A lower bound worked in full for HAlSe, (4e, 4o)

The model geometry is linear, with these bond lengths in Å: Al–Se 2.12; Al–H 1.57. H is the Coulomb Hamiltonian of 4 electrons in the 4 natural orbitals of a ¹A₁ CASSCF/cc-pVDZ solution, with 22 inner orbitals (13 a₁, 1 a₂, 4 b₁, 4 b₂) kept full.

Orbitals (C2v labels; main atomic weights):
1 (b₁), 2 (b₂): π(Al–Se); Se 4p 80%, Al 3p 19%
3 (b₁), 4 (b₂): π*(Al–Se); Al 3p 64%, Se 4p 19%, non-valence 17%

With E_pq = Σ_σ a†_pσ a_qσ, and leaving out the constant energy of the nuclei and inner orbitals, H = Σ h_pq E_pq + ½ Σ (pq|rs)(E_pq E_rs − δ_qr E_ps). The integrals below, rounded to whole millihartrees (mEh), define this finite model, whose lower bounds say nothing about the continuum. Those not related to them by permutation symmetry are zero.
h₁₁ = −1339, h₂₂ = −1339, h₃₃ = −940, h₄₄ = −940, h₁₃ = 156, h₂₄ = 156
(11|11) = 367, (22|22) = 367, (33|33) = 316, (44|44) = 316, (11|22) = 330, (11|33) = 315, (11|44) = 290, (22|33) = 290, (22|44) = 315, (33|44) = 287
(12|12) = 19, (13|13) = 71, (14|14) = 8, (23|23) = 8, (24|24) = 71, (34|34) = 15
(11|13) = −58, (11|24) = −49, (12|14) = −5, (12|23) = −5, (12|34) = 12, (13|22) = −49, (13|24) = 55, (13|33) = −17, (13|44) = −17, (14|23) = 8, (22|24) = −58, (24|33) = −17, (24|44) = −17

Enclose its lowest singlet energy E by a trial state and a certificate short enough to check.

Energy bounds are rounded outwards (lower ones down, upper ones up), and floors on eigenvalues and the certificate's constant are rounded down. Gaps come from the printed energies.

The determinant Φ with occupations |2200⟩ has E₀ = 2h₁₁ + 2h₂₂ + (11|11) + (22|22) + 4(11|22) − 2(12|12) = −3340. These orthogonal functions have its spin:
E₃₁E₄₂Φ, with squared norm 4 and coupling to Φ 4(13|24) − 2(14|23) = 204
E₃₁²Φ/2, with coupling to Φ (13|13) = 71, lies −2h₁₁ + 2h₃₃ − (11|11) + (33|33) − 4(11|22) + 4(22|33) + 2(12|12) − 2(23|23) = 609 above it
E₄₂²Φ/2, with coupling to Φ (24|24) = 71
E₃₁²E₄₂²Φ/4, with coupling to Φ 0
On Φ and these, H − E₀ has the lower triangle [0; 204, 2904; 71, 196, 609; 71, 196, 0, 609; 0, 204, 71, 71, 1330]. The coefficients 1, −0.06, −0.1, −0.1, 0.02 give E ≤ −3340 − 26.0672/1.0348 ≤ −3365.19. Full CI, which is numerically exact, gives E ≤ −3366.511, so the correlation energy E₀ − E is 26.511 mEh.

On 4 electrons, H is a sum over pairs of K = (h + h′)/3 + v, where h and h′ act on the pair's two electrons and v is their repulsion. A singlet has on average 3 singlet and 3 triplet pairs. Each costs at least K's lowest eigenvalue for its spin (the D condition). The normalized pair 11 has 2×(−1339)/3 + 367 = −525.7, and 12 has (−1339 − 1339)/3 + 330 ± 19. Here are K's blocks, as rounded lower triangles, each with a floor on its eigenvalues that was proved by exact elimination.
Singlet 11, 13, 22, 24, 33, 44: [−525.7; −8.5, −373.7; 19.0, −7.1, −525.7; −7.1, 20.0, −8.5, −373.7; 71.0, 49.5, 8.0, 0, −310.7; 8.0, 0, 71.0, 49.5, 15.0, −310.7] ≥ −562.8
Singlet 12, 14, 23, 34: [−543.7; −2.0, −461.7; −2.0, 67.0, −461.7; 63.0, 35.0, 35.0, −324.7] ≥ −562.1
Triplet 12, 14, 23, 34: [−581.7; 8.0, −477.7; −8.0, −43.0, −477.7; 47.0, 35.0, −35.0, −354.7] ≥ −591.1
Triplet 13, 24: [−515.7; 4.0, −515.7] ≥ −519.7
So E ≥ −3×562.8 − 3×591.1 = −3461.7, a gap of 359% of the correlation energy.

Holes give the Q condition. The full shell has the Fock elements F₁₁ = −1339 + 367 + 2×330 − 19 + 2×315 − 71 + 2×290 − 8 = 800, F₂₂ = −1339 + 367 + 2×330 − 19 + 2×290 − 8 + 2×315 − 71 = 800, F₃₃ = −940 + 316 + 2×315 − 71 + 2×290 − 8 + 2×287 − 15 = 1066, F₄₄ = −940 + 316 + 2×290 − 8 + 2×315 − 71 + 2×287 − 15 = 1066, F₁₃ = −46 and F₂₄ = −46, and the energy tr(h + F) = −826. Its 4 holes have −F for h and the same repulsion, and form 3 singlet and 3 triplet pairs.
Singlet 11, 13, 22, 24, 33, 44: [−166.3; −60.3, −236.0; 19.0, −7.1, −166.3; −7.1, 20.0, −60.3, −236.0; 71.0, −2.4, 8.0, 0, −394.7; 8.0, 0, 71.0, −2.4, 15.0, −394.7] ≥ −427.0
Singlet 12, 14, 23, 34: [−184.3; −38.7, −324.0; −38.7, 67.0, −324.0; 63.0, −1.7, −1.7, −408.7] ≥ −426.1
Triplet 12, 14, 23, 34: [−222.3; −28.7, −340.0; 28.7, −43.0, −340.0; 47.0, −1.7, 1.7, −438.7] ≥ −448.8
Triplet 13, 24: [−378.0; 4.0, −378.0] ≥ −382.0
So E ≥ −826 − 3×427.0 − 3×448.8 = −3453.4, a gap of 328%.

Subtracting squares first does better. Let γ_pq = ⟨E_pq⟩ and Γ_pq,rs = Σ_στ ⟨a†_pσ a†_qτ a_sτ a_rσ⟩ = Γ_qp,sr = Γ_rs,pq in a real state, so that ⟨H⟩ = Σ h_pq γ_pq + ½ Σ (pr|qs) Γ_pq,rs. ‖B‖² is ⟨B†B⟩ summed over any spin components, and P†_pq = a†_p↑a†_q↓ + a†_q↑a†_p↓ (one term if p = q).
s₁ = ‖E₂₄ + 0.63E₁₃ + 0.21E₄₂ + 0.2E₃₁‖² = 0.04γ₁₁ + 0.0441γ₂₂ + 0.3969γ₃₃ + γ₄₄ + 0.4369Γ₁₃,₃₁ + 1.0441Γ₂₄,₄₂ + 0.252Γ₁₁,₃₃ + 0.6646Γ₁₂,₃₄ + 1.344Γ₁₄,₃₂ + 0.42Γ₂₂,₄₄
s₂ = ‖P†₁₁ + 0.31P†₂₂ + 0.11P†₃₃ + 0.09P†₄₄‖² = 1.1163 − γ₁₁ − 0.0961γ₂₂ − 0.0121γ₃₃ − 0.0081γ₄₄ + 0.5Γ₁₁,₁₁ + 0.04805Γ₂₂,₂₂ + 0.00605Γ₃₃,₃₃ + 0.00405Γ₄₄,₄₄ + 0.31Γ₁₁,₂₂ + 0.11Γ₁₁,₃₃ + 0.09Γ₁₁,₄₄ + 0.0341Γ₂₂,₃₃ + 0.0279Γ₂₂,₄₄ + 0.0099Γ₃₃,₄₄
s₃ = ‖E₁₂ + 0.86E₃₄ − 0.82E₂₃‖² = γ₂₂ + 0.6724γ₃₃ + 0.7396γ₄₄ + Γ₁₂,₂₁ + 0.6724Γ₂₃,₃₂ + 0.7396Γ₃₄,₄₃ − 1.64Γ₁₃,₂₂ + 1.72Γ₁₄,₂₃ − 1.4104Γ₂₄,₃₃
s₄ = ‖P†₂₂ − 0.19P†₂₄ + 0.12P†₄₄‖² = 1.0866 − 1.0361γ₂₂ − 0.0505γ₄₄ + 0.4256γ₂₄ + 0.5Γ₂₂,₂₂ + 0.0361Γ₂₄,₂₄ + 0.0361Γ₂₄,₄₂ + 0.0072Γ₄₄,₄₄ − 0.38Γ₂₂,₂₄ + 0.12Γ₂₂,₄₄ − 0.0456Γ₂₄,₄₄
s₅ = ‖P†₁₂ − 0.18P†₂₃ + 0.1P†₃₄ − 0.09P†₁₄‖² = 2.101 − 1.0081γ₁₁ − 1.0324γ₂₂ − 0.0424γ₃₃ − 0.0181γ₄₄ + 0.378γ₁₃ + 0.216γ₂₄ + Γ₁₂,₁₂ + Γ₁₂,₂₁ + 0.0081Γ₁₄,₁₄ + 0.0081Γ₁₄,₄₁ + 0.0324Γ₂₃,₂₃ + 0.0324Γ₂₃,₃₂ + 0.01Γ₃₄,₃₄ + 0.01Γ₃₄,₄₃ − 0.18Γ₁₂,₁₄ − 0.36Γ₁₂,₂₃ − 0.36Γ₁₂,₃₂ + 0.2Γ₁₂,₃₄ − 0.18Γ₁₂,₄₁ + 0.2Γ₁₂,₄₃ + 0.0324Γ₁₄,₂₃ + 0.0324Γ₁₄,₃₂ − 0.018Γ₁₄,₃₄ − 0.018Γ₁₄,₄₃ − 0.036Γ₂₃,₃₄ − 0.036Γ₂₃,₄₃
s₆ = ‖P†₁₁ − 0.2P†₁₃ + 0.09P†₃₃‖² = 1.0881 − 1.04γ₁₁ − 0.0481γ₃₃ + 0.436γ₁₃ + 0.5Γ₁₁,₁₁ + 0.04Γ₁₃,₁₃ + 0.04Γ₁₃,₃₁ + 0.00405Γ₃₃,₃₃ − 0.4Γ₁₁,₁₃ + 0.09Γ₁₁,₃₃ − 0.036Γ₁₃,₃₃
s₇ = ‖E₁₃ + 0.36E₄₄ + 0.12E₄₂ + 0.11E₃₁‖² = 0.0121γ₁₁ + 0.0144γ₂₂ + γ₃₃ + 0.1296γ₄₄ + 0.0864γ₂₄ + 1.0121Γ₁₃,₃₁ + 0.0144Γ₂₄,₄₂ + 0.1296Γ₄₄,₄₄ + 0.22Γ₁₁,₃₃ + 0.24Γ₁₂,₃₄ + 0.0264Γ₁₄,₃₂ + 0.7992Γ₁₄,₃₄ + 0.0864Γ₂₄,₄₄
s₈ = ‖E₂₃ + 0.62E₃₄ + 0.28E₁₂‖² = 0.0784γ₂₂ + γ₃₃ + 0.3844γ₄₄ + 0.0784Γ₁₂,₂₁ + Γ₂₃,₃₂ + 0.3844Γ₃₄,₄₃ + 0.56Γ₁₃,₂₂ + 0.3472Γ₁₄,₂₃ + 1.24Γ₂₄,₃₃
s₉ = ‖P†₂₂ − 0.32P†₁₁ + 0.12P†₄₄‖² = 1.1168 − 0.1024γ₁₁ − γ₂₂ − 0.0144γ₄₄ + 0.0512Γ₁₁,₁₁ + 0.5Γ₂₂,₂₂ + 0.0072Γ₄₄,₄₄ − 0.32Γ₁₁,₂₂ − 0.0384Γ₁₁,₄₄ + 0.12Γ₂₂,₄₄
s₁₀ = ‖P†₂₃ − 0.27P†₁₄ + 0.15P†₁₂ + 0.05P†₃₄‖² = 2.1958 − 0.0954γ₁₁ − 1.0225γ₂₂ − 1.0025γ₃₃ − 0.0754γ₄₄ − 0.273γ₁₃ − 0.019γ₂₄ + 0.0225Γ₁₂,₁₂ + 0.0225Γ₁₂,₂₁ + 0.0729Γ₁₄,₁₄ + 0.0729Γ₁₄,₄₁ + Γ₂₃,₂₃ + Γ₂₃,₃₂ + 0.0025Γ₃₄,₃₄ + 0.0025Γ₃₄,₄₃ − 0.081Γ₁₂,₁₄ + 0.3Γ₁₂,₂₃ + 0.3Γ₁₂,₃₂ + 0.015Γ₁₂,₃₄ − 0.081Γ₁₂,₄₁ + 0.015Γ₁₂,₄₃ − 0.54Γ₁₄,₂₃ − 0.54Γ₁₄,₃₂ − 0.027Γ₁₄,₃₄ − 0.027Γ₁₄,₄₃ + 0.1Γ₂₃,₃₄ + 0.1Γ₂₃,₄₃

In ⟨H⟩ − 103s₁ − 62s₂ − 17.3s₃ − 80.2s₄ − 36s₅ − 65s₆ − 89s₇ − 33.6s₈ − 4.3s₉ − s₁₀, these coefficients change:
constant: −1.1163×62 − 1.0866×80.2 − 2.101×36 − 1.0881×65 − 1.1168×4.3 − 2.1958×1 ≥ −309.72
γ₁₁: −1339 − 0.04×103 + 62 + 1.0081×36 + 1.04×65 − 0.0121×89 + 0.1024×4.3 + 0.0954×1 ≈ −1177.77
γ₂₂: −1339 − 0.0441×103 + 0.0961×62 − 17.3 + 1.0361×80.2 + 1.0324×36 − 0.0144×89 − 0.0784×33.6 + 4.3 + 1.0225×1 ≈ −1233.22
γ₃₃: −940 − 0.3969×103 + 0.0121×62 − 0.6724×17.3 + 0.0424×36 + 0.0481×65 − 89 − 33.6 + 1.0025×1 ≈ −1108.71
γ₄₄: −940 − 103 + 0.0081×62 − 0.7396×17.3 + 0.0505×80.2 + 0.0181×36 − 0.1296×89 − 0.3844×33.6 + 0.0144×4.3 + 0.0754×1 ≈ −1074.9
γ₁₃: 312 − 0.378×36 − 0.436×65 + 0.273×1 ≈ 270.33
γ₂₄: 312 − 0.4256×80.2 − 0.216×36 − 0.0864×89 + 0.019×1 ≈ 262.42
Γ₁₁,₁₁: 183.5 − 0.5×62 − 0.5×65 − 0.0512×4.3 ≈ 119.78
Γ₁₂,₁₂: 330 − 36 − 0.0225×1 ≈ 293.98
Γ₁₂,₂₁: 19 − 17.3 − 36 − 0.0784×33.6 − 0.0225×1 ≈ −36.96
Γ₁₃,₁₃: 315 − 0.04×65 = 312.4
Γ₁₃,₃₁: 71 − 0.4369×103 − 0.04×65 − 1.0121×89 ≈ −66.68
Γ₁₄,₁₄: 290 − 0.0081×36 − 0.0729×1 ≈ 289.64
Γ₁₄,₄₁: 8 − 0.0081×36 − 0.0729×1 ≈ 7.64
Γ₂₂,₂₂: 183.5 − 0.04805×62 − 0.5×80.2 − 0.5×4.3 ≈ 138.27
Γ₂₃,₂₃: 290 − 0.0324×36 − 1 ≈ 287.83
Γ₂₃,₃₂: 8 − 0.6724×17.3 − 0.0324×36 − 33.6 − 1 ≈ −39.4
Γ₂₄,₂₄: 315 − 0.0361×80.2 ≈ 312.1
Γ₂₄,₄₂: 71 − 1.0441×103 − 0.0361×80.2 − 0.0144×89 ≈ −40.72
Γ₃₃,₃₃: 158 − 0.00605×62 − 0.00405×65 ≈ 157.36
Γ₃₄,₃₄: 287 − 0.01×36 − 0.0025×1 ≈ 286.64
Γ₃₄,₄₃: 15 − 0.7396×17.3 − 0.01×36 − 0.3844×33.6 − 0.0025×1 ≈ −11.07
Γ₄₄,₄₄: 158 − 0.00405×62 − 0.0072×80.2 − 0.1296×89 − 0.0072×4.3 ≈ 145.61
Γ₁₁,₁₃: −116 + 0.4×65 = −90
Γ₁₁,₂₂: 19 − 0.31×62 + 0.32×4.3 ≈ 1.16
Γ₁₁,₃₃: 71 − 0.252×103 − 0.11×62 − 0.09×65 − 0.22×89 ≈ 12.79
Γ₁₁,₄₄: 8 − 0.09×62 + 0.0384×4.3 ≈ 2.59
Γ₁₂,₁₄: −98 + 0.18×36 + 0.081×1 ≈ −91.44
Γ₁₂,₂₃: −10 + 0.36×36 − 0.3×1 = 2.66
Γ₁₂,₃₂: −98 + 0.36×36 − 0.3×1 = −85.34
Γ₁₂,₃₄: 110 − 0.6646×103 − 0.2×36 − 0.24×89 − 0.015×1 ≈ 12.97
Γ₁₂,₄₁: −10 + 0.18×36 + 0.081×1 ≈ −3.44
Γ₁₂,₄₃: 16 − 0.2×36 − 0.015×1 ≈ 8.79
Γ₁₃,₂₂: −10 + 1.64×17.3 − 0.56×33.6 ≈ −0.44
Γ₁₃,₃₃: −34 + 0.036×65 = −31.66
Γ₁₄,₂₃: 24 − 1.72×17.3 − 0.0324×36 − 0.3472×33.6 + 0.54×1 ≈ −18.05
Γ₁₄,₃₂: 110 − 1.344×103 − 0.0324×36 − 0.0264×89 + 0.54×1 ≈ −31.41
Γ₁₄,₃₄: −34 + 0.018×36 − 0.7992×89 + 0.027×1 ≈ −104.45
Γ₁₄,₄₃: 0.018×36 + 0.027×1 ≈ 0.68
Γ₂₂,₂₄: −116 + 0.38×80.2 ≈ −85.52
Γ₂₂,₃₃: 8 − 0.0341×62 ≈ 5.89
Γ₂₂,₄₄: 71 − 0.42×103 − 0.0279×62 − 0.12×80.2 − 0.12×4.3 ≈ 15.87
Γ₂₃,₃₄: 0.036×36 − 0.1×1 ≈ 1.2
Γ₂₃,₄₃: −34 + 0.036×36 − 0.1×1 ≈ −32.8
Γ₂₄,₃₃: 1.4104×17.3 − 1.24×33.6 ≈ −17.26
Γ₂₄,₄₄: −34 + 0.0456×80.2 − 0.0864×89 ≈ −38.03
Γ₃₃,₄₄: 15 − 0.0099×62 ≈ 14.39
Sharing each, unrounded, among its equal moments gives new integrals, and a new K.
Singlet 11, 13, 22, 24, 33, 44: [−545.62; 0.08, −516.44; 1.16, −0.31, −545.60; −7.07, 20.00, 1.38, −497.99; 12.79, 41.33, 5.89, −12.21, −424.42; 2.59, 0, 15.87, 34.96, 14.39, −425.39] ≥ −548.00
Singlet 12, 14, 23, 34: [−546.64; −3.70, −453.62; 3.71, −24.73, −532.21; 10.88, −6.84, 27.93, −452.31] ≥ −547.99
Triplet 12, 14, 23, 34: [−472.73; −0.26, −468.89; −1.05, 6.68, −453.41; 2.09, −7.51, −26.74, −430.16] ≥ −472.87
Triplet 13, 24: [−383.08; 4.00, −416.55] ≥ −417.03
So E ≥ −309.72 − 3×548.00 − 3×472.87 = −3372.33, a gap of 22%, and with the short trial state −3372.33 ≤ E ≤ −3365.19.

What each square buys, with the weights optimized afresh each time:
square | E ≥ with those up to it | E ≥ with all but it
s₁ | −3424.6 | −3423.8
s₂ | −3418.1 | −3405.7
s₃ | −3403.4 | −3378.2
s₄ | −3401.1 | −3391.6
s₅ | −3381.9 | −3399.8
s₆ | −3380.6 | −3380.5
s₇ | −3375.8 | −3379.8
s₈ | −3372.2 | −3375.8
s₉ | −3372.2 | −3372.2
s₁₀ | −3372.1 | −3372.2

A semidefinite program over all squares of aa, a†a† and a†a (DQG) certifies −3367.052 (a gap of 2.0%, in 0.06 s). Adding T1 and T2′, the sums of two squares of cubic operators whose three-electron terms cancel, gives −3366.627 (a gap of 0.44%, in 0.2 s).